Exactly solvable pieces for the spin-1 Heisenberg model on a partly bond-decorated square-octagon lattice, J = (2/3, 1)

Spins 1 sit on the infinite square-octagon lattice with an extra site on each bond of one kind. Its 2D cell has eight sites (A1 to A4, B1 to B4), and A4(0,−1) is A4 shifted by (0,−1) cells. Each cell's ten bonds form two symmetry classes:
class 1, J₁ = 2/3: A1–B1, A1–B2, A2–B2, A2–B3, A3–B1, A3–B4, A4–B3, A4–B4 (making octagons)
class 2, J₂ = 1: A1–A4(0,−1), A2–A3(1,0) (original bonds, making dimers)
H = Σ J Sᵢ·Sⱼ counts each bond once, with ħ = 1. Bound the ground-state energy per site, e.

Decimal bounds are rounded outwards (lower ones down, upper ones up). Gaps and percentages come from the printed numbers.

Let cₖ be the mean of ⟨S·S⟩ over class k. The classes have 1 and 1/4 bonds per site, so e = (2/3)c₁ + (1/4)c₂. An operator inequality on a small piece, averaged over its symmetry copies, constrains c₁ and c₂ in any state. Minimizing e under such constraints gives a lower bound. A piece's sites are numbered as listed, and a sum of spins shares its letter with its quantum number.

Single bonds allow −2 ≤ c₁, c₂ ≤ 1, so e ≥ −11/6, with the optimum c = (−2, −2).

Stars.
(a) On the two-arm star {A1, B1, B2}, K = S₂+S₃ and T = S₁+K give S₁·K = (1/2)T(T+1) − (1/2)K(K+1) − 1, with minimum −3 at (K, T) = (2, 1) (next −2 at (1, 0), then −1 at (1, 1) and (2, 2)). Its two bonds of class 1 give 2c₁ ≥ −3, which the last optimum's −4 violates.
(b) On the three-arm star {A1, B1, B2, A4(0,−1)}, K = S₂+S₃+S₄ and T = S₁+K give S₁·K = (1/2)T(T+1) − (1/2)K(K+1) − 1, with minimum −4 at (K, T) = (3, 2) (next −3 at (2, 1), then −2 at (1, 0)). Its bonds 1–2, 1–3 (class 1) and 1–4 (class 2) give 2c₁ + c₂ ≥ −4, which the last optimum's −6 violates.
By (a) and (b), e = (1/12)(2c₁) + (1/4)(2c₁ + c₂) ≥ −1/4 − 1 = −5/4, now at c = (−3/2, −1).

Trial states give upper bounds.
Put B1, B2, B3 and B4 down and A1, A2, A3 and A4 up, reversing with each step along the first or second axis. Then 8 of 8 and 2 of 2 bonds are antiparallel, so c = (−1, −1) and e ≤ −11/12 < −0.9166.
On each antiparallel bond, with i up and j down, now apply exp(−2iθ SˣᵢSʸⱼ), and write s = sin θ, u = cos θ. These gates commute, and a partner of spin S shortens a site's mean spin by u^(2S). Summing 2S over a site's partners gives m = 6 (A1, A2, A3, A4) and 4 (B1, B2, B3, B4). With g = uᵐ⁻¹, a gated bond's ⟨S·S⟩ is multiplied by gᵢgⱼ + s(gᵢ + gⱼ):
  c₁ = −u⁸ − su³ − su⁵
  c₂ = −u¹⁰ − 2su⁵
At s = 0.2, c ≈ (−1.21806, −1.17656) and e ≤ −1.1061.

Each row keeps the pieces above it, except in the last column. Gaps run from the exact fractions above to the −1.1061 of the gated state, relative to its magnitude.
pieces added | inequalities kept for these pieces (the strongest for each left side) | e ≥ | gap | e ≥ from these and single bonds
single bonds | 4 | −1.8334 | 66% | −1.8334
stars | 3 | −1.2500 | 13% | −1.2500
Of the inequalities kept in all rows together, one isn't printed above, as no bound in the table needs it.

So −1.2500 ≤ e ≤ −1.1061. The gated state leaves slack 0.5639 in (a) and 0.3873 in (b). Multiplied by 1/12 and 1/4, that is 33% and 67% of the gap of 0.1439. With e ≤ −1.1061, the inequalities above force −1.500 ≤ c₁ ≤ −0.909; c₂ ≤ −0.424.

Varying J₁ alone needs no new inequality. The bound is then a broken line:
J₁ | optimal c | e ≥
0 to 1/2 | (−1, −2) | −1/2 − J₁
1/2 to 2 | (−3/2, −1) | −1/4 − (3/2)J₁